A one-dimensional cluster ABCD with contact forces

The real line holds one particle A of mass 5, one particle B of mass 2, one particle C of mass 5 and one particle D of mass 2. H = Σpᵢ²/2mᵢ + Σgᵢⱼδ(xᵢ − xⱼ) over six pairs (ħ = 1), where g(AB) = −3, g(AC) = −2, g(AD) = −2, g(BC) = −1, g(BD) = −2 and g(CD) = −1. Is ABCD stable, and where is the bottom E of its spectrum?

Decimal bounds, including those on the margin of stability, are rounded outwards (lower ones down, upper ones up). Percentages come from the printed bounds.

A pair of reduced mass μ has the cusp exp(−κ|x|), with κ = −μg: κ(AB) = 3 × 10/7 = 30/7, κ(AC) = 2 × 5/2 = 5, κ(AD) = 2 × 10/7 = 20/7, κ(BC) = 1 × 10/7 = 10/7, κ(BD) = 2 × 1 = 2 and κ(CD) = 1 × 10/7 = 10/7. So AB is bound at −½ × 30/7 × 3 = −45/7, AC is bound at −½ × 5 × 2 = −5, AD is bound at −½ × 20/7 × 2 = −20/7, BC is bound at −½ × 10/7 × 1 = −5/7, BD is bound at −½ × 2 × 2 = −2 and CD is bound at −½ × 10/7 × 1 = −5/7.

Hall–Post: the internal kinetic energy is the sum of the pairs' relative ones with weights (mᵢ + mⱼ)/14, and each weight divides that pair's energy. That gives E ≥ −(45/7)/(1/2) − 5/(5/7) − (20/7)/(1/2) − (5/7)/(1/2) − 2/(2/7) − (5/7)/(1/2) = −248/7 ≥ −35.4286.

Barta: E is at least the least Hψ/ψ of any positive ψ. The product ψ of the six cusps cancels every δ, and decays in each gap at the rate a = Σκ of the pairs spanning it. With vᵢ = −∂ᵢ ln ψ/mᵢ, the twelve orderings up to reflection have
ordering | a | v | Hψ/ψ = −Σ½mv² | probability, rounded to sum to 1
ABCD | 85/7, 79/7, 44/7 | −17/7, 3/7, 1, 22/7 | −1338/49 | 0.0712
ABDC | 85/7, 79/7, 55/7 | −17/7, 3/7, 12/7, 11/7 | −1178/49 | 0.0569
ACBD | 85/7, 10, 44/7 | −17/7, 3/7, 13/7, 22/7 | −1398/49 | 0.0803
ACDB | 85/7, 10, 54/7 | −17/7, 3/7, 8/7, 27/7 | −1538/49 | 0.0655
ADBC | 85/7, 89/7, 55/7 | −17/7, −2/7, 17/7, 11/7 | −1318/49 | 0.0505
ADCB | 85/7, 89/7, 54/7 | −17/7, −2/7, 1, 27/7 | −1578/49 | 0.0515
BACD | 54/7, 79/7, 44/7 | −27/7, −5/7, 1, 22/7 | −1398/49 | 0.1120
BADC | 54/7, 79/7, 55/7 | −27/7, −5/7, 12/7, 11/7 | −1238/49 | 0.0896
BCAD | 54/7, 89/7, 44/7 | −27/7, −1, 9/7, 22/7 | −1538/49 | 0.0995
BDAC | 54/7, 10, 55/7 | −27/7, −8/7, 3/7, 11/7 | −1118/49 | 0.1012
CABD | 55/7, 10, 44/7 | −11/7, −3/7, 13/7, 22/7 | −978/49 | 0.1242
CBAD | 55/7, 89/7, 44/7 | −11/7, −17/7, 9/7, 22/7 | −1278/49 | 0.0976
The least value, in ADCB, proves E ≥ −1578/49 ≥ −32.2041. The probabilities go as 1/Πa, and averaging with their unrounded values gives E ≤ −26.5915.

The v need not be a gradient. Squaring ∂ᵢ + mᵢvᵢ proves E ≥ −max Σ½mv² whenever the separation speeds of two neighbours, before and after their exchange, add up to at least −2g: 6 for AB, 4 for AC, 4 for AD, 2 for BC, 4 for BD and 2 for CD. The optimum rounds to this, with v reversed and negated in mirror images.
ordering | v | Σ½mv²
ABCD | −2.44, 0.53, 1.03, 2.99 | 26.75725
ABDC | −2.54, 0.26, 1.71, 1.75 | 26.77695
ACBD | −2.27, 0.26, 1.76, 3.27 | 26.84175
ACDB | −2.19, 0.28, 1.15, 3.64 | 26.75835
ADBC | −2.42, −0.41, 2.14, 1.72 | 26.7847
ADCB | −2.27, −0.15, 0.98, 3.4 | 26.86575
BACD | −3.76, −0.73, 1.08, 2.9 | 26.79585
BADC | −3.96, −0.76, 1.54, 1.72 | 26.8932
BCAD | −3.4, −1.03, 1.16, 3.04 | 26.81785
BDAC | −4.02, −1.39, 0.31, 1.84 | 26.79675
CABD | −1.89, −0.42, 2.19, 3.56 | 26.84095
CBAD | −1.74, −2.11, 1.28, 3.27 | 26.81
In BACD, for instance, BA has 3.03 + 2.97 = 6 with ABCD, AC has 1.81 + 2.19 = 4 with BCAD and CD has 1.82 + 0.18 = 2 with BADC. Hence E ≥ −26.8932.

For an upper bound, let the rate in a gap depend freely on the two groups that it separates: a = 12 for A–BCD, 7.5 for B–ACD, 8.5 for C–ABD, 6.3 for D–ABC, 11.4 for AB–CD, 10.3 for AC–BD and 12.6 for AD–BC.
ordering | probability | v | Σ½mv² | contacts Σga
ABCD | 0.0736 | −2.4, 0.3, 1.02, 3.15 | 27.01 | −36 − 11.4 − 6.3 = −53.7
ABDC | 0.0545 | −2.4, 0.3, 1.45, 1.7 | 23.82 | −36 − 22.8 − 8.5 = −67.3
ACBD | 0.0814 | −2.4, 0.34, 2, 3.15 | 28.61 | −24 − 10.3 − 12.6 = −46.9
ACDB | 0.0684 | −2.4, 0.34, 1.4, 3.75 | 30.71 | −24 − 10.3 − 15 = −49.3
ADBC | 0.0493 | −2.4, −0.3, 2.05, 1.7 | 25.92 | −24 − 25.2 − 8.5 = −57.7
ADCB | 0.0559 | −2.4, −0.3, 1.02, 3.75 | 31.15 | −24 − 12.6 − 7.5 = −44.1
BACD | 0.1177 | −3.75, −0.78, 1.02, 3.15 | 28.11 | −22.5 − 22.8 − 6.3 = −51.6
BADC | 0.0872 | −3.75, −0.78, 1.45, 1.7 | 24.91 | −22.5 − 22.8 − 8.5 = −53.8
BCAD | 0.1065 | −3.75, −1.02, 1.26, 3.15 | 30.56 | −7.5 − 25.2 − 12.6 = −45.3
BDAC | 0.0966 | −3.75, −1.4, 0.36, 1.7 | 23.57 | −15 − 20.6 − 17 = −52.6
CABD | 0.1149 | −1.7, −0.36, 2, 3.15 | 21.47 | −17 − 30.9 − 12.6 = −60.5
CBAD | 0.0940 | −1.7, −2.05, 1.26, 3.15 | 25.32 | −8.5 − 37.8 − 12.6 = −58.9
The unrounded entries give E ≤ −26.6850, and sums of 3, 8 and 24 such functions give −26.6975, −26.7226 and −26.7387 (1.1 s).

Against E ≤ −26.7387, relative gaps are 32% for Hall–Post, 20% for Barta and 0.28% for the unrounded v, whose bound is −26.8133 (30 ms). Uncertified, the optimum's multipliers (and the trial state) give probability 0.123 (0.120) to BACD, 0.116 (0.110) to BCAD and 0.101 (0.110) to CABD, the trial state's three likeliest orderings, while ⟨δ⟩ is 5.49 (5.46) for AB, 6.31 (6.29) for AC, 4.52 (4.52) for AD, 4.10 (4.12) for BC, 3.80 (3.77) for BD and 3.78 (3.81) for CD.

The same bound on the fragments gives thresholds of at least −14.8260 for D + ABC, at least −14.5499 for C + ABD, at least −10.5887 for B + ACD, −50/7 for AB + CD, −7 for AC + BD, at least −4.5001 for A + BCD and −25/7 for AD + BC. So ABCD is stable, by at least 11.9127, or about 45% of |E|.